Two-electron density-matrix bounds for 1,2-difluoroethane (FCH₂CH₂F), (8e, 8o)

The model geometry is C2h, with these bond lengths in Å: C1–F1, C2–F2 1.37; C1–C2 1.53; C1–H1, C1–H2, C2–H3, C2–H4 1.09. Angles: F1–C1–C2 109°, H1–C1–C2 111°. Dihedrals: H1–C1–C2–F2 −62°, F1–C1–C2–F2 180°. H is the Coulomb Hamiltonian of 8 electrons in the 8 natural orbitals of a ¹Ag CASSCF/def2-SVP solution, with 13 inner orbitals (6 ag, 1 bg, 1 au, 5 bu) kept full. This finite model is defined by its integrals in double precision, and its lower bounds say nothing about the continuum.

Orbitals (C2h labels; main atomic weights):
1 (bu): σ(C–H); H 1s 42%, C 2p 28%
2 (ag): σ(C–H); H 1s 48%, C 2p 32%
3 (au): σ(C–H); C 2p 61%, H 1s 38%
4 (bg): σ(C–H); H 1s 50%, C 2p 49%
5 (au): σ*(C–H); H 1s 60%, C 2p 32%
6 (bu): σ*(C–C, C–H); H 1s 55%, C 2s 26%
7 (ag): σ*(C–H); H 1s 47%, C 2s 27%
8 (bg): σ*(C–H); H 1s 49%, C 2p 45%

The determinant Φ with occupations |22220000⟩ lies at −276.7077 hartree. E is H's lowest singlet eigenvalue, in millihartree (mEh) from there, and −E will be called the correlation energy. How closely does each positivity condition bound E, and what does it forbid?

Energy bounds are rounded outwards (lower ones down, upper ones up). The gaps and percentages that follow come from the printed numbers, and are rounded down where marked ≥.

⟨H⟩ is linear in the one- and two-electron density matrices (the moments), so its minimum under conditions that every state obeys is a lower bound, here certified in interval arithmetic. The minimizing moments are called the optimum. With annihilators a, occupations n = a†a and their total N, ⟨B†B⟩ ≥ 0 for any linear combination B of monomials aa (D), a†a† (Q) or a†a (G). For aaa (T1) or a†aa (T2), the three-electron terms cancel in ⟨B†B + BB†⟩ ≥ 0. The moments are spin-invariant, and obey the sum rules ⟨X(N − 8)⟩ = ⟨XS_z⟩ = 0 for X = 1 or a†a. So the 8 electrons form 10 singlet and 18 triplet pairs, as do the 8 holes. The 316 distinct moments fill blocks of these sizes.
operators | Ag | Bg | Au | Bu
D, Q, spin 0 | 12 | 8 | 8 | 8
D, Q, spin 1 | 4 | 8 | 8 | 8
G, spin 0 | 16 | 16 | 16 | 16
G, spin 1 | 16 | 16 | 16 | 16
T1, spin 1/2 | 42 | 42 | 42 | 42
T1, spin 3/2 | 14 | 14 | 14 | 14
T2, spin 1/2 | 128 | 128 | 128 | 128
T2, spin 3/2 | 56 | 56 | 56 | 56

H couples Φ by V = 124 mEh to a function with occupations |22111001⟩ that lies Δ = 2299 above it, so those two alone reach about Δ/2 − √(V² + Δ²/4) = −6.7. Full CI (468 ¹Ag functions) gives a state Ψ with the leading weights |22220000⟩ 0.963, |22111001⟩ 0.0044, |11220110⟩ 0.0037, |21211100⟩ 0.0023, |21210011⟩ 0.0023, |12210101⟩ 0.0023 and occupations 1.983, 1.982, 1.981, 1.978, 0.019, 0.019, 0.019, 0.018. Ψ proves E ≤ −72.0462 and is numerically exact, so a lower bound's gap to that is its own slack. Among cheaper upper bounds, CISD (45 functions) gives −70.0, CISDT (149 functions) gives −70.09 and CISDTQ (319 functions) gives −72.025.

In the ladder, Pauli caps each spin orbital at one electron. An eigenvalue is the least value of a condition's mean square over B with coefficients of norm 1, and the last column has those below −10⁻⁵ of the next two conditions, at each optimum.
conditions | E ≥ | gap | gap over −E | seconds | eigenvalues
D | −4568 | 4495.9538 | 6240% | 0.04 | Q −3.0, G −12
D+Pauli | −3713 | 3640.9538 | 5054% | 0.04 | Q −1.0, G −6.0
DQ | −323 | 250.9538 | 348% | 0.04 | G −3.0, T1 −0.50
DG | −75.78 | 3.7338 | 5.2% | 0.08 | Q −0.016, T1 −0.015
DQG | −74.48 | 2.4338 | 3.4% | 0.1 | T1 −0.0035, T2 −0.0093
DQG+T1 | −72.468 | 0.4218 | 0.59% | 0.4 | T2 −0.0028
DQG+T2 | −72.0842 | 0.0380 | 0.053% | 1.8 | –
DQG+T1+T2 | −72.0840 | 0.0378 | 0.052% | 2.0 | –

D alone lets orbital 1 [σ(C–H)] hold 3.86 electrons, and Pauli closes 19% of the D gap.

The D+Pauli optimum violates Q, for example on orbital 3 [σ(C–H)]. For B = a†₃↑a†₃↓, B†B = (1−n₃↑)(1−n₃↓) = 1 − n₃↑ − n₃↓ + n₃↑n₃↓ has the mean 0.003 in Ψ, but −0.992 in that optimum. In all, Q closes 93% of the D+Pauli gap. Imposing this inequality alone gives E ≥ −3709, or 0.1% of the gain from Q.

The DQ optimum violates G, for example on orbitals 1, 2, 3, 4 [σ(C–H)]. Take B₁ = a†₂↑a₃↓ and B₂ = a†₁↑a₄↓.
rounded mean of | Ψ | DQ
B₁†B₁ = (1−n₂↑)n₃↓ = n₃↓ − n₂↑n₃↓ | 0.007 | −0.247
B₂†B₂ = (1−n₁↑)n₄↓ = n₄↓ − n₁↑n₄↓ | 0.006 | −0.250
B₁†B₂ = a†₃↓a₂↑a†₁↑a₄↓ = −a†₁↑a†₃↓a₄↓a₂↑ | 0.002 | −1.233
The last column's −0.250 for B₂ is already impossible, and the cross term makes it worse. For B = B₁ + B₂, ⟨B†B⟩ = −0.247 − 0.250 − 2×1.233 = −2.963, against 0.017 in Ψ. In all, G closes 99.0% of the DQ gap. Imposing this 2×2 block alone gives E ≥ −320, or 1.2% of the gain from G. All of G on these 4 orbitals gives E ≥ −316, or 2.8% of that gain.

The DG optimum violates Q, for example on orbitals 1, 2 [σ(C–H)] and 7 [σ*(C–H)]. Take B₁ = a†₇↑a†₇↓, B₂ = a†₂↑a†₂↓ and B₃ = a†₁↑a†₁↓.
rounded mean of | Ψ | DG
B₁†B₁ = (1−n₇↑)(1−n₇↓) = 1 − n₇↑ − n₇↓ + n₇↑n₇↓ | 0.9839 | 0.9862
B₂†B₂ = (1−n₂↑)(1−n₂↓) = 1 − n₂↑ − n₂↓ + n₂↑n₂↓ | 0.0024 | 0.0006
B₃†B₃ = (1−n₁↑)(1−n₁↓) = 1 − n₁↑ − n₁↓ + n₁↑n₁↓ | 0.0022 | 0.0005
B₁†B₂ = a₇↓a₇↑a†₂↑a†₂↓ = a†₂↑a†₂↓a₇↓a₇↑ | −0.0331 | −0.0416
B₁†B₃ = a₇↓a₇↑a†₁↑a†₁↓ = a†₁↑a†₁↓a₇↓a₇↑ | −0.0294 | −0.0417
B₂†B₃ = a₂↓a₂↑a†₁↑a†₁↓ = a†₁↑a†₁↓a₂↓a₂↑ | 0.0022 | −0.0014
For B = B₁ + 7B₂ + 7B₃, the last column gives ⟨B†B⟩ = 0.9862 + 49×0.0006 + 49×0.0005 − 14×0.0416 − 14×0.0417 − 98×0.0014 = −0.2633, against 0.5499 in Ψ. In all, Q closes 35% of the DG gap. Imposing this 3×3 block alone gains next to nothing. All of Q on these 3 orbitals gains next to nothing.

The DQG optimum violates T1, for example on orbitals 1 [σ(C–H)], 6 [σ*(C–C, C–H)] and 7 [σ*(C–H)]. For B = a₇↑a₆↑a₁↑ (braces are anticommutators), {B†, B} = n₁↑n₆↑n₇↑ + (1−n₁↑)(1−n₆↑)(1−n₇↑) = 1 − n₁↑ − n₆↑ − n₇↑ + n₁↑n₆↑ + n₁↑n₇↑ + n₆↑n₇↑ has the mean 0.0019 in Ψ, but −0.0013 in that optimum. In all, T1 closes 83% of the DQG gap. Imposing this inequality alone gains next to nothing. All of T1 on these 3 orbitals gains next to nothing.

The DQG optimum violates T2, for example on orbitals 2, 4 [σ(C–H)] and 7, 8 [σ*(C–H)]. Take B₁ = a†₇↓a₈↑a₂↑ and B₂ = a†₈↓a₈↑a₄↑.
rounded mean of | Ψ | DQG
{B₁†, B₁} = n₂↑(1−n₇↓)n₈↑ + (1−n₂↑)n₇↓(1−n₈↑) = n₇↓ − n₂↑n₇↓ + n₂↑n₈↑ − n₇↓n₈↑ | 0.0088 | 0.0065
{B₂†, B₂} = n₄↑n₈↑(1−n₈↓) + (1−n₄↑)(1−n₈↑)n₈↓ | 0.0053 | 0.0010
{B₁†, B₂} = −[n₈↑ + (1−n₈↑)]a†₂↑a†₈↓a₇↓a₄↑ = −a†₂↑a†₈↓a₇↓a₄↑ | −0.0024 | −0.0036
In the last column the cross term's size exceeds the Cauchy–Schwarz limit √(0.0065×0.0010) = 0.0025. For B = B₁ + 2B₂, ⟨B†B + BB†⟩ = 0.0065 + 4×0.0010 − 4×0.0036 = −0.0039, against 0.0204 in Ψ. In all, T2 closes 98% of the DQG gap. Imposing this 2×2 block alone gains next to nothing. All of T2 on these 4 orbitals gains next to nothing.

T2 closes 91% of the DQG+T1 gap. Its eigenvalue −0.0028 at that optimum belongs to B = 0.23 a†₃↓a₄↓a₄↑ − 0.22 n₈↑a₃↑ + 0.22 a†₅↑a₈↑a₄↑ + 0.21 a†₈↑a₅↑a₄↑ − 0.21 a†₄↓a₄↑a₃↓ + …

The optima's moments, here and above, are uncertified. In this selection, n with no arrow counts both spins, and S is an orbital's spin.
rounded mean of | Ψ | DQG+T1+T2 | DQG+T1 | DQG | DQ
n₁ | 1.983 | 1.983 | 1.983 | 1.982 | 1.000
n₂ | 1.982 | 1.982 | 1.982 | 1.981 | 1.000
n₃ | 1.981 | 1.981 | 1.981 | 1.981 | 1.000
n₄ | 1.978 | 1.978 | 1.977 | 1.978 | 1.000
n₅ | 0.019 | 0.020 | 0.020 | 0.021 | 1.000
n₆, n₇ | 0.019 | 0.019 | 0.019 | 0.019 | 1.000
n₈ | 0.018 | 0.018 | 0.018 | 0.020 | 1.000
a†₈↑a†₈↓a₄↓a₄↑ | −0.036 | −0.036 | −0.033 | −0.034 | 0.000
a†₅↑a†₅↓a₄↓a₄↑ | −0.035 | −0.036 | −0.037 | −0.049 | 0.000
a†₅↑a†₅↓a₃↓a₃↑ | −0.035 | −0.035 | −0.034 | −0.037 | 0.000
S₃·S₄ | −0.004 | −0.004 | −0.003 | −0.004 | 0.000

So −72.0840 ≤ E ≤ −72.0462. CISD provably holds at least 70.0/74.48 ≥ 93.9% of the correlation energy by DQG, and 70.0/72.0840 ≥ 97.1% by DQG+T1+T2.